Periodic minorants for the fluxonium potential 4φ² − 4 cos φ + 2 cos 2φ

A Josephson junction shunted by an inductor, at zero flux, has H = 4n² + V in units of its charging energy, with V = 4φ² − 4 cos φ + 2 cos 2φ. Here n = −i d/dφ, and φ runs over the whole line. Bound the two lowest levels, E₀ and E₁.

Bounds, including those on π² and E₁ − E₀, are rounded outwards (lower ones down, upper ones up). Gaps come from the printed numbers.

Replacing the cosines by −6 leaves an oscillator of frequency 8, so E₀ ≥ −2.00 and E₁ ≥ 6.00. To do better, take a whole number M, put z = cos(φ/M), and keep the first J of the positive terms in φ² = M²[2(1 − z) + (1/3)(1 − z)² + (4/45)(1 − z)³ + …], for |φ| ≤ πM. Neumann cuts at ±πM only lower the levels, so in each parity the lesser of the inner level and the least V outside is a lower bound. With M = 1, V > 33.2 outside, as π² > 9.8, and J = 1 gives V ≥ 4z² − 12z + 6 inside. The inner problem's lowest even and odd states ψ have the sign of a factor G, so μₜ = ∫zᵗGψ dφ are moments of a positive measure (Handy and Bessis). Write (H − E)Gh(z) = GR, with primes for d/dz. Then ∫GRψ dφ = 0 is their recursion.
For E₀, with G = 1 and μ₀ = 1:
  R = (4z² − 4)h″ + 4zh′ + (4z² − 12z + 6 − E)h
  4μₜ₊₂ − 12μₜ₊₁ + [2(2t² + 3) − E]μₜ − 4t(t − 1)μₜ₋₂ = 0
  μ₂ = −1.5 + 0.25E + 3μ₁
  μ₃ = −4.5 + 0.75E + 6.5μ₁ + 0.25Eμ₁
  μ₄ = (−52 + 8E + E² + 48μ₁ + 24Eμ₁)/16
At E = 1.23,
  h = z² + 2.6z + 1.9
  h′ = 2z + 2.6
  h″ = 2
  R = 4z⁴ − 1.6z³ − 2.83z² + 0.002z + 1.063
R is positive for −1 < z < 1, with minimum 0.062 at z ≈ 0.763. As h > 0 too, the local energy E + R/h exceeds E, and E₀ > 1.23 (Barta).
For E₁, with G = sin(φ/2) and μ₀ = 1:
  R = (4z² − 4)h″ + (8z + 4)h′ + (4z² − 12z + 7 − E)h
  4μₜ₊₂ − 12μₜ₊₁ + [(4t² + 4t + 7) − E]μₜ + 4tμₜ₋₁ − 4t(t − 1)μₜ₋₂ = 0
  μ₂ = −1.75 + 0.25E + 3μ₁
  μ₃ = −6.25 + 0.75E + 5.25μ₁ + 0.25Eμ₁
  μ₄ = (−51 − 2E + E² − 152μ₁ + 24Eμ₁)/16
At E = 8.3,
  h = z² + 2.9z + 2.27
  h′ = 2z + 2.9
  h″ = 2
  R = 4z⁴ − 0.4z³ − 3.02z² + 0.19z + 0.649
R is positive for −1 < z < 1, with minimum 0.052 at z ≈ −0.594. Also h > 0, so E₁ > 8.3.

The table has the best bounds found for other M and J too, each with an exactly checked h. Diagonalization guides the choice of M, E and the highest moment, and the times leave out the lower orders run first. The gap is from E₀'s lower bound to its best upper bound, which is given below, relative to E₁ − E₀ ≈ 8.03.

M | J | highest moment in either parity | E₀ ≥ | E₁ ≥ | gap | seconds
1 | 1 | 8 | 1.36 | 8.4 | 0.032 | 0.1
1 | 2 | 8 | 1.551 | 9.27 | 0.0078 | 0.1
2 | 1 | 16 | 1.553 | 9.38 | 0.0076 | 0.2
2 | 3 | 20 | 1.61333 | 9.6431 | 6.4×10⁻⁵ | 0.4
3 | 4 | 24 | 1.6138397 | 9.646762 | 5.9×10⁻⁷ | 0.7
4 | 8 | 32 | 1.613844356 | 9.64679517 | 1.2×10⁻⁸ | 2

For M = 2 and J = 3 the potential is (720z⁴ − 64z³ − 648z² − 2112z + 2014)/45. Moments up to z⁴, z⁸, z¹², z¹⁶ and z²⁰ give E₀ ≥ −2.1, 1.48, 1.6126, 1.61332 and 1.61333.

From above, a Gaussian of variance v, and φ times it, have the energies
  1/v + 4v − 4 exp(−0.5v) + 2 exp(−2v)
  3/v + 12v − 4(1 − v) exp(−0.5v) + 2(1 − 4v) exp(−2v)

oscillator states of each parity | v | E₀ ≤ | E₁ ≤
1 | 0.5 | 1.6206 | 9.707
4 | 0.3 | 1.613925 | 9.64733
12 | 0.3 | 1.613844455 | 9.64679588
45 | 0.2 | 1.613844456 | 9.64679588

So the best bounds put the transition energy E₁ − E₀ in [8.032950715, 8.032951524].